A moment hierarchy for spins 1 on a rhombic dodecahedron

All 14 sites have spin s = 1. H = Σ J Sᵢ·Sⱼ over 24 bonds:
J = 1 on the path 1–2–…–13, 1–4, 1–6, 2–7, 2–13, 3–12, 4–11, 5–10, 6–9, 8–13, 8–14, 10–14, 12–14
It has 4,782,969 states and 48 site symmetries. Enclose its ground-state energy E₀.

Bounds, including those in the coupled state's steps, are rounded outwards (lower ones down, upper ones up). Gaps and percentages come from the printed bounds.

Luttinger–Tisza. As a matrix, J + diag(μ) ⪰ 0 for μ = 3 on {1,3,5,7,9,11,13,14} and 4 on {2,4,6,8,10,12}. Then H + ½Σ μSᵢ² is a sum of squares, and E₀ ≥ −½Σ μ s(s+1) = −½(8×3×2 + 6×4×2) ≥ −48.000. With s² instead, unentangled states have ⟨H⟩ ≥ −24.000.

Or split H into solvable pieces and their symmetry images, and add up the minima. S(A) sums the spins on the sites A:
  S₂·S(1,3,7,13) ≥ −1×(4 + 1) = −5 [6 images]
So E₀ ≥ −6×5 = −30. Luttinger–Tisza's optimum would make S₂·S(1,3,7,13) ≈ −8.0, below its minimum.

From above, couple spins of sizes a and b to c (a ⊗ b → c), step by step. In a coupled state Sᵢ acts as gᵢS(A) (projection theorem), with g = 1 at first. Joining A to B adds the energy K times the product S(A)·S(B), where K = Σ J gᵢgⱼ over the bonds between them:
  Align S(2,4,6) to 3: g = 1/3.
  Align S(3,11) to 2: g = 1/2.
  Align S(7,9,13,14) to 4: g = 1/4.
  S(7,9,13,14) with S₈, 4 ⊗ 1 → 3: product (12 − 20 − 2)/2 = −5, K = 4×1×(1/4) = 1, energy −5; g scales by (20 − 5)/12 = 5/4 and −1/4.
  S(3,11) with S(7,8,9,13,14), 2 ⊗ 3 → 5: product (30 − 6 − 12)/2 = 6, K = 0, energy 0; g scales by (6 + 6)/30 = 2/5 and 3/5.
  S(3,7,8,9,11,13,14) with S₁₂, 5 ⊗ 1 → 4: product (20 − 30 − 2)/2 = −6, K = 2×1×(1/5) + 2×1×(3/16) = 0.775, energy −4.65; g scales by (30 − 6)/20 = 6/5 and −1/5.
  S(3,7,8,9,11,12,13,14) with S₅, 4 ⊗ 1 → 5: product (30 − 20 − 2)/2 = 4, K = 0, energy 0; g scales by (20 + 4)/30 = 4/5 and 1/5.
  S(3,5,7,8,9,11,12,13,14) with S₁₀, 5 ⊗ 1 → 4: product (20 − 30 − 2)/2 = −6, K = 1×(1/5) + 2×1×(9/50) + 1×(24/125) = 0.752, energy −4.512; g scales by (30 − 6)/20 = 6/5 and −1/5.
  S₁ with S(3,5,7…14), 1 ⊗ 4 → 5: product (30 − 2 − 20)/2 = 4, K = 0, energy 0; g scales by (2 + 4)/30 = 1/5 and 4/5.
  S(1,3,5,7…14) with S(2,4,6), 5 ⊗ 3 → 2: product (6 − 30 − 12)/2 = −18, K = 3×1×(1/5)×(1/3) + 3×1×(576/3125)×(1/3) + 2×1×(24/125)×(1/3) + 4×1×(108/625)×(1/3) = 2321/3125, energy < −13.368.
So E₀ ≤ −5 − 4.65 − 4.512 − 13.368 = −27.530, with S = 2.

Matrix-product states of spin 2 keeping 10, 30, 100 and 300 multiplets (5 s) certify E₀ ≤ −28.706, −28.973, −29.004 and −29.005. From below, minimize ⟨H⟩ over moments that obey ⟨O†O⟩ ≥ 0 for O in a growing span of operators, and two commutator conditions that any ground state meets. Quadratics are Sᵢ·Sⱼ, Sᵢ×Sⱼ and the symmetric traceless tensors SᵢᵃSⱼᵇ (also with i = j). Gaps are relative to the best trial energy, −29.005:
  the identity and the 14 spins, which is Luttinger–Tisza with the best μ (7 moments, <0.1 s): E₀ ≥ −48.000, gap 65%
  + quadratics on the 24 bonds (48 moments, <0.1 s): E₀ ≥ −30.073, gap 3.7%
  + quadratics on 60 pairs within distance 2 (129 moments, 0.2 s): E₀ ≥ −29.298, gap 1.0%
  + quadratics on all 91 pairs (145 moments, 0.3 s): E₀ ≥ −29.136, gap 0.45%
  + ⟨[H, Sᵢ·Sⱼ×Sₖ]⟩ = 0 (145 moments, 0.2 s): no gain at this precision
  + ⟨[O†, [H, O]]⟩ ≥ 0 (145 moments, 0.7 s): E₀ ≥ −29.116, gap 0.38%
  + Sᵢ(Sⱼ·Sₖ) and Sᵢ·Sⱼ×Sₖ on connected sites (685 moments, 2 s): E₀ ≥ −29.026, gap 0.072%
So −2.0733 ≤ E₀/14 ≤ −2.0717. Entanglement gains at least −24 + 29.005 = 5.005, and the enclosure's width, 0.021, is 0.42% of that.

The quadratics gain 18.864 in reaching −29.136. That bound falls to −30.499 (7% of the gain lost) without Sᵢ·Sⱼ, falls to −35.648 (35% of the gain lost) without Sᵢ×Sⱼ and barely changes without the tensors.

Uncertified mean ⟨Sᵢ·Sⱼ⟩ in the last relaxation (trial state in brackets):
  distance 1: −1.209 (−1.209) on 24 pairs like 1–2
  distance 2: 0.948 (0.949) on 12 pairs like 1–3, 0.897 (0.898) on 12 pairs like 1–9, 0.898 (0.898) on 12 pairs like 2–4
  distance 3: −0.861 (−0.864) on 24 pairs like 1–8
  distance 4: 0.846 (0.849) on 4 pairs like 1–14, 0.799 (0.802) on 3 pairs like 2–10
The pieces' gap of 3.4% arises as the trial state's unrounded correlations give S₂·S(1,3,7,13) ≈ −4.83 against −5.

With ⟨H⟩ at most the trial energy, quadratics and commutators certify that in any ground state ⟨Sᵢ·Sⱼ⟩, averaged over the 12 pairs like 1–3, is in [0.922, 0.956], out of [−2, 1]. Likewise 5.7 ≤ S(S+1) ≤ 6.6, so the total spin is 2. As no loop is frustrated, Lieb–Mattis agrees.